Moment hierarchy for the spin-1/2 anisotropic XY model in a field on the orthorhombic lattice, J = (0.2, 1, 0.6), η = −0.5, h = 1.2

Spins 1/2 with Pauli matrices X, Y, Z sit on the infinite orthorhombic lattice (a simple cubic lattice with one coupling for each axis). Its 3D cell has one site (A), and A(1,0,0) is A shifted by (1,0,0) cells. Each cell's three bonds form three symmetry classes:
class 1, J₁ = 0.2: A–A(1,0,0) (making chains)
class 2, J₂ = 1: A–A(0,1,0) (making chains)
class 3, J₃ = 0.6: A–A(0,0,1) (making chains)
H = Σ J (XᵢXⱼ + η YᵢYⱼ) − h Σ Zᵢ counts each bond once, with η = −0.5 and h = 1.2. Bound the ground-state energy per site, e.

Bounds and proved ranges are rounded outwards (lower ends down, upper ends up). Gaps and percentages come from the printed numbers.

Let x₁, x₂, x₃ be the means of ⟨XX⟩ over each class, y₁, y₂, y₃ those of ⟨YY⟩ over each class and m that of ⟨Z⟩ over the sites. Then e = 0.2 x₁ + x₂ + 0.6 x₃ − 0.1 y₁ − 0.5 y₂ − 0.3 y₃ − 1.2 m. Squares give a first bound. Products are symmetrized, so that anticommuting strings cancel, and a string outside H is bounded by ±1.
Call A site 0 and A(1,0,0), A(−1,0,0), A(0,1,0), A(0,−1,0), A(0,0,1), A(0,0,−1) sites 1 to 6, with T₁ = X₀X₁+X₀X₂, T₂ = X₀X₃+X₀X₄, T₃ = X₀X₅+X₀X₆, T₄ = Y₀Y₁+Y₀Y₂, T₅ = Y₀Y₃+Y₀Y₄, T₆ = Y₀Y₅+Y₀Y₆ and T₇ = Z₀. For V = −1.96 − 0.08 T₁ − 0.42 T₂ − 0.25 T₃ + 0.04 T₄ + 0.21 T₅ + 0.13 T₆ + T₇,
  0 ≤ V² = 3.8416 + 0.3136 T₁ + 1.6464 T₂ + 0.98 T₃ − 0.1568 T₄ − 0.8232 T₅ − 0.5096 T₆ − 3.92 T₇ + 0.0064 T₁² + 0.0672 T₁T₂ + 0.04 T₁T₃ − 0.0064 T₁T₄ − 0.0336 T₁T₅ − 0.0208 T₁T₆ − 0.16 T₁T₇ + 0.1764 T₂² + 0.21 T₂T₃ − 0.0336 T₂T₄ − 0.1764 T₂T₅ − 0.1092 T₂T₆ − 0.84 T₂T₇ + 0.0625 T₃² − 0.02 T₃T₄ − 0.105 T₃T₅ − 0.065 T₃T₆ − 0.5 T₃T₇ + 0.0016 T₄² + 0.0168 T₄T₅ + 0.0104 T₄T₆ + 0.08 T₄T₇ + 0.0441 T₅² + 0.0546 T₅T₆ + 0.42 T₅T₇ + 0.0169 T₆² + 0.26 T₆T₇ + T₇².
On average T₁ = 2x₁, T₂ = 2x₂, T₃ = 2x₃, T₄ = 2y₁, T₅ = 2y₂, T₆ = 2y₃, T₇ = m, T₁² ≤ 4, T₁T₂ ≤ 4, T₁T₃ ≤ 4, T₁T₄ ≥ −2, T₁T₅ = 0, T₁T₆ = 0, T₁T₇ = 0, T₂² ≤ 4, T₂T₃ ≤ 4, T₂T₄ = 0, T₂T₅ ≥ −2, T₂T₆ = 0, T₂T₇ = 0, T₃² ≤ 4, T₃T₄ = 0, T₃T₅ = 0, T₃T₆ ≥ −2, T₃T₇ = 0, T₄² ≤ 4, T₄T₅ ≤ 4, T₄T₆ ≤ 4, T₄T₇ = 0, T₅² ≤ 4, T₅T₆ ≤ 4, T₅T₇ = 0, T₆² ≤ 4, T₆T₇ = 0 and T₇² = 1, so 0.6272 x₁ + 3.2928 x₂ + 1.96 x₃ − 0.3136 y₁ − 1.6464 y₂ − 1.0192 y₃ − 3.92 m ≥ −8.1648.
Multiplying by 0.3037 gives e ≥ −2.47965 + R, with the remainder R = 0.00952 x₁ − 0.00003 x₂ + 0.00475 x₃ − 0.00476 y₁ + 0.00002 y₂ + 0.00954 y₃ − 0.0095 m (rounded away from zero). Since x₁ ≥ −1, x₂ ≤ 1, x₃ ≥ −1, y₁ ≤ 1, y₂ ≥ −1, y₃ ≥ −1 and m ≤ 1, R ≥ −0.03812. So e ≥ −2.5178.

Any state bounds e from above. These repeat a unit along the given cell vectors, perhaps with commuting or disjoint gates on top, so that interval arithmetic can evaluate them on the infinite lattice.
optimized unit | repeated by | e ≤
two unentangled spins | (1,1,0) (1,0,1) (0,1,1) | −2 + 10⁻⁶
two spins with 6 commuting gates exp(−iθSᶻSᶻ), one a bond, in local axes | (1,1,0) (1,0,1) (0,1,1) | −2.0476
one 16-site cluster | (2,−1,−1) (1,2,1) (0,2,−2) | −2.0365
one 14-site cluster joined by two 4-site and one 3-site gate | (2,1,−1) (1,−1,2) (1,−2,−1) | −2.0477

The matrix ⟨P†Q⟩ over any list of operators is positive semidefinite in every state. A ground state averaged over symmetries keeps its energy, so entries can be equated under translations and 8 point operations, and many vanish or coincide by spin symmetries and time reversal. Optimizing over the remaining entries, or moments, is a semidefinite program, whose dual certificate is verified in interval arithmetic. The list is centred on A, with 1 included, and reach is the sum of an operator's sites' distances from the centre, in bonds. For example, with A, A(1,0,0), A(0,1,0), A(0,0,1) as sites 0 to 3, the matrix's real part includes
P \ Q | X₀ | X₁ | X₂ | iZ₀Y₂ | iZ₀Y₃
X₀ | 1 | x₁ | x₂ | y₂ | y₃
X₁ | x₁ | 1 | ⟨X₁X₂⟩ | 0 | 0
X₂ | x₂ | ⟨X₁X₂⟩ | 1 | −⟨Z₀Z₂⟩ | 0
iZ₀Y₂ | y₂ | 0 | −⟨Z₀Z₂⟩ | 1 | ⟨Y₂Y₃⟩
iZ₀Y₃ | y₃ | 0 | 0 | ⟨Y₂Y₃⟩ | 1

rung | operators added (how many) | moments | e ≥ | relative gap to −2.0477 | seconds
1 | X, Y, Z to reach 1 (21); H's own bond strings to reach 1 (12) | 46 | −2.1467 | 4.8% | <0.1
2 | X, Y, Z to reach 3 (189); H's own bond strings to reach 3 (72) | 682 | −2.1383 | 4.4% | 0.6
3 | other Pauli strings on bonds to reach 1 (42) | 1006 | −2.0642 | 0.81% | 1
4 | X, Y, Z to reach 4 (387); H's own bond strings to reach 5 (228); other Pauli strings on bonds to reach 3 (252) | 3715 | −2.0575 | 0.48% | 38

Starting from rung 3's −2.0642, each group of operators is either dropped or extended by one shell, and the extensions' gains were used to choose rung 4:
operators | e ≥ if dropped | next reach (how many) | moments | e ≥ if extended
X, Y, Z | −2.1193 | 4 (387) | 1600 | −2.0619
H's own bond strings | −2.0670 | 5 (228) | 1864 | −2.0633
other Pauli strings on bonds | −2.1383 | 3 (252) | 2053 | −2.0583
Dropping other Pauli strings on bonds costs most, 0.0741 or 449% of that rung's gap. Of the extensions that were run, that of other Pauli strings on bonds gains most, 0.0059 or 36% of that rung's gap.

Rung 4 raises the −2.5178 worked out above to −2.0575, with a separate certificate that isn't printed. So −2.0575 ≤ e ≤ −2.0477, which is 0.0477 to 0.0575 below the unentangled state's −2. Diagonalizing 16 sites with periods (2,−1,−1) (1,2,1) (0,2,−2) gives an uncertified −2.0519. Minimizing and maximizing a mean under rung 3 and e ≤ −2.0477 bounds it too.
symmetry-averaged mean | rung 4, uncertified | best trial state | proved range
x₁ | −0.816 | −0.830 | −0.898 to −0.664
x₂ | −0.854 | −0.861 | −0.916 to −0.765
x₃ | −0.833 | −0.843 | not run
y₁ | 0.025 | 0.000 | not run
y₂ | 0.138 | 0.121 | not run
y₃ | 0.078 | 0.062 | not run
m | 0.372 | 0.364 | 0.275 to 0.482
XX on A–A(1,1,0) (2 steps) | 0.812 | not run | 0.657 to 0.898
XX on A–A(1,0,1) (2 steps) | 0.811 | not run | 0.655 to 0.898
XX on A–A(1,1,1) (3 steps) | −0.811 | not run | −0.898 to −0.655
XX on A–A(2,1,0) (3 steps) | −0.808 | not run | not run
XX on A–A(2,1,1) (4 steps) | 0.809 | not run | not run

At other values of h, rung 3 and a state with commuting gates, its repeating unit and angles chosen afresh for each row, give these bounds, beside some of the rung's uncertified means:
h | e ≥ | e ≤ | relative gap | m | XX on A–A(1,1,0)
0.45 | −1.8703 | −1.8620 | 0.45% | 0.14 | 0.94
0.7 | −1.9151 | −1.9049 | 0.54% | 0.22 | 0.91
0.95 | −1.9797 | −1.9667 | 0.66% | 0.30 | 0.87
1.45 | −2.1689 | −2.1480 | 0.97% | 0.46 | 0.73
1.7 | −2.2938 | −2.2683 | 1.1% | 0.54 | 0.64
2.2 | −2.6051 | −2.5709 | 1.3% | 0.70 | 0.40